Intermediate Hamiltonians for an algebraic well in two dimensions

In the continuum in two dimensions, H = −∇² + V(r) (ħ = 1, mass ½), with V(r) = −100/(1 + r²)^(3/2). Bound the lowest level E with |m| = 1 and with |m| = 2, by splitting off a solvable Coulomb Hamiltonian H₀ and projecting the rest on N functions. Errors, in brackets, are relative to the binding energy.

Bounds are rounded outwards (lower ones down, upper ones up), and the Sturmians' κ and Z in the safe direction. Errors come from the printed numbers.

Write H = H₀ + W with W > 0. By Cauchy–Schwarz, W ≥ Σ|i⟩(B⁻¹)ᵢⱼ⟨j| for any N functions, where Bᵢⱼ = ⟨i|1/W|j⟩. Bazley takes H₀'s lowest eigenstates, so the levels are bounded below by those of an N×N matrix, but capped at the first level of H₀ that is left out. Ritz's upper bound uses ⟨i|W|j⟩ in place of B⁻¹. Integrals and eigenvalues are enclosed in interval arithmetic, and errors are measured from the middle of a validated node count's interval. The tables give that matrix's lowest eigenvalue, the cap, and the resulting bounds.

For |m| = 1, −58.1475760 < E < −58.1475758, and the next level is between −29.775 and −29.774. The base potential −41/r leaves W = 41/r − 100/(1 + r²)^(3/2). H₀'s levels begin −1681/9, −67.24 and −1681/49, and its first two reduced radial functions are r^(3/2) e^(−41r/3) and (1 − 82r/15)r^(3/2) e^(−41r/5). In the first, ⟨1/W⟩ ≈ 0.00675599, whose inverse 148.017 replaces ⟨W⟩ ≈ 277.316. For N = 2, with normalized functions, B ≈ [[0.00675599, −0.00719651], [−0.00719651, 0.0892279]] and B⁻¹ ≈ [[161.928, 13.0600], [13.0600, 12.2606]].
N | matrix's lowest | cap | lower | Ritz | lower, next level
1 | −38.76 | −67.24 | −67.3 (16%) | 91 (256%) | −67.3 (126%)
2 | −59.85 | −1681/49 | −59.9 (3.0%) | −57.63 (0.89%) | −34.4 (16%)
3 | −59.33 | −1681/81 | −59.4 (2.2%) | −57.87 (0.48%) | −30.46 (2.3%)
4 | −59.091 | −1681/121 | −59.10 (1.6%) | −57.94 (0.36%) | −30.17 (1.3%)
6 | −58.919 | −1681/225 | −58.92 (1.3%) | −57.98 (0.29%) | −30.07 (0.99%)
The cap sets the lower bound on E at N = 1.

The deeper base −110/r, tuned for N = 6, has the levels −12100/9, −484 and −12100/49. In its lowest state, ⟨1/W⟩ ≈ 0.000528673, whose inverse 1891.53 replaces ⟨W⟩ ≈ 2589.44. For N = 2, with normalized functions, B ≈ [[0.000528673, −0.000214274], [−0.000214274, 0.00177787]] and B⁻¹ ≈ [[1988.67, 239.680], [239.680, 591.358]].
N | matrix's lowest | cap | lower | Ritz | lower, next level
1 | 547.1 | −484 | −484 (732%) | 1245 (2240%) | −484 (1530%)
2 | 15.93 | −12100/49 | −247 (325%) | 52 (189%) | −247 (730%)
3 | −50.20 | −12100/81 | −149.4 (157%) | −44.6 (23%) | −150 (404%)
4 | −58.0498 | −100 | −100.0 (72%) | −57.86 (0.49%) | −100.0 (236%)
6 | −58.1596 | −484/9 | −58.160 (0.021%) | −58.135 (0.022%) | −53.8 (81%)
The cap sets the lower bound on E at N = 1, 2, 3 and 4.

Bound Coulomb states are not complete, but the Sturmians Sₙ, which are r^(3/2) e^(−κr) times Laguerre polynomials orthonormal in the weight 1/r, are. With a base −Z/r, they make H₀ + κ² diagonal, with entries 2κ(n + 1.5) − Z for n = 0, 1, …. Projecting W on Sₙ/r then proves E ≥ −κ² if that diagonal plus B⁻¹ is positive, and no omitted entry is negative. Any Z ≥ 39 keeps W positive, and Z is taken about as large as the omitted entries allow. The Ritz column uses its own κ, at which −κ² is its result. For N = 1, κ = 8.2 and Z = 41 give the entries −16.4 and 0, and B⁻¹ ≈ 20.1961 lifts the first to 3.8. For N = 2, κ = 7.6321 and Z = 53 give the entries −30.1037, −14.8395 and 0.4247. Then B ≈ [[0.03019088, −0.008829552], [−0.008829552, 0.04163559]], and the sum [[5.20900, 7.48867], [7.48867, 10.7665]] has determinant 0.0025.
N | κ | Z | lower | Sturmian Ritz | time
1 | 8.2 | 41 | −67.3 (16%) | −43.0 (26%) | 0.4 s
2 | 7.6321 | 53 | −58.25 (0.18%) | −56.8 (2.3%) | 0.3 s
3 | 7.6261 | 68 | −58.1575 (0.017%) | −58.067 (0.14%) | 0.5 s
4 | 7.62556 | 83 | −58.1492 (0.0028%) | −58.128 (0.034%) | 0.8 s
6 | 7.6254577 | 114 | −58.147606 (0.000052%) | −58.14741 (0.00029%) | 1.5 s
From below, three Sturmians beat the best result with six bound states.

For |m| = 2, −40.8895358 < E < −40.8895357, and the next level is between −18.83 and −18.82. With the base −41/r, H₀'s levels begin −67.24, −1681/49 and −1681/81, and its first two reduced radial functions are r^(5/2) e^(−41r/5) and (1 − 82r/35)r^(5/2) e^(−41r/7). In the first, ⟨1/W⟩ ≈ 0.0561614, whose inverse 17.8058 replaces ⟨W⟩ ≈ 52.4248. For N = 2, with normalized functions, B ≈ [[0.05616138, −0.05276868], [−0.05276868, 0.1829325]] and B⁻¹ ≈ [[24.4261, 7.04596], [7.04596, 7.49897]].
N | matrix's lowest | cap | lower | Ritz | lower, next level
1 | −49.43 | −1681/49 | −49.5 (21%) | −14.8 (64%) | −34.4 (83%)
2 | −45.47 | −1681/81 | −45.5 (11%) | −39.0 (4.6%) | −24.2 (29%)
3 | −43.94 | −1681/121 | −44.0 (7.6%) | −39.90 (2.4%) | −24.1 (28%)
4 | −43.301 | −1681/169 | −43.4 (6.1%) | −40.18 (1.7%) | −23.8 (26%)
6 | −42.79 | −1681/289 | −42.8 (4.7%) | −40.37 (1.3%) | −23.4 (24%)

The deeper base −86/r, tuned for N = 6, has the levels −295.84, −7396/49 and −7396/81. In its lowest state, ⟨1/W⟩ ≈ 0.00261218, whose inverse 382.822 replaces ⟨W⟩ ≈ 496.637. For N = 2, with normalized functions, B ≈ [[0.002612179, −0.001165547], [−0.001165547, 0.007209642]] and B⁻¹ ≈ [[412.584, 66.7004], [66.7004, 149.486]].
N | matrix's lowest | cap | lower | Ritz | lower, next level
1 | 87.0 | −7396/49 | −151 (269%) | 201 (592%) | −151 (702%)
2 | −31.47 | −7396/81 | −91.4 (124%) | −21.7 (47%) | −91.4 (386%)
3 | −40.8614 | −7396/121 | −61.2 (50%) | −40.801 (0.22%) | −61.2 (225%)
4 | −40.890185 | −7396/169 | −43.8 (7.1%) | −40.8862 (0.0082%) | −43.8 (133%)
6 | −40.890237 | −7396/289 | −40.89024 (0.0017%) | −40.88879 (0.0018%) | −25.6 (36%)
The cap sets the lower bound on E at N = 1, 2, 3 and 4.

With Sturmians, the entries are 2κ(n + 2.5) − Z. For N = 1, κ = 6.425 and Z = 44.9 give the entries −12.775 and 0.075, and B⁻¹ ≈ 12.7793 lifts the first to 0.0043. For N = 2, κ = 6.4006 and Z = 57 give the entries −24.997, −12.1958 and 0.6054. Then B ≈ [[0.03810228, −0.008827669], [−0.008827669, 0.04100985]], and the sum [[2.62574, 5.94600], [5.94600, 13.4685]] has determinant 0.0099.
N | κ | Z | lower | Sturmian Ritz | time
1 | 6.425 | 44.9 | −41.29 (0.98%) | −35.7 (13%) | 0.2 s
2 | 6.4006 | 57 | −40.968 (0.19%) | −40.69 (0.49%) | 0.3 s
3 | 6.39529 | 70 | −40.900 (0.026%) | −40.75 (0.34%) | 0.5 s
4 | 6.394555 | 83 | −40.89034 (0.0020%) | −40.862 (0.067%) | 0.8 s
6 | 6.3944993 | 108 | −40.889622 (0.00021%) | −40.8880 (0.0038%) | 1.3 s
From below, six Sturmians beat the best result with six bound states.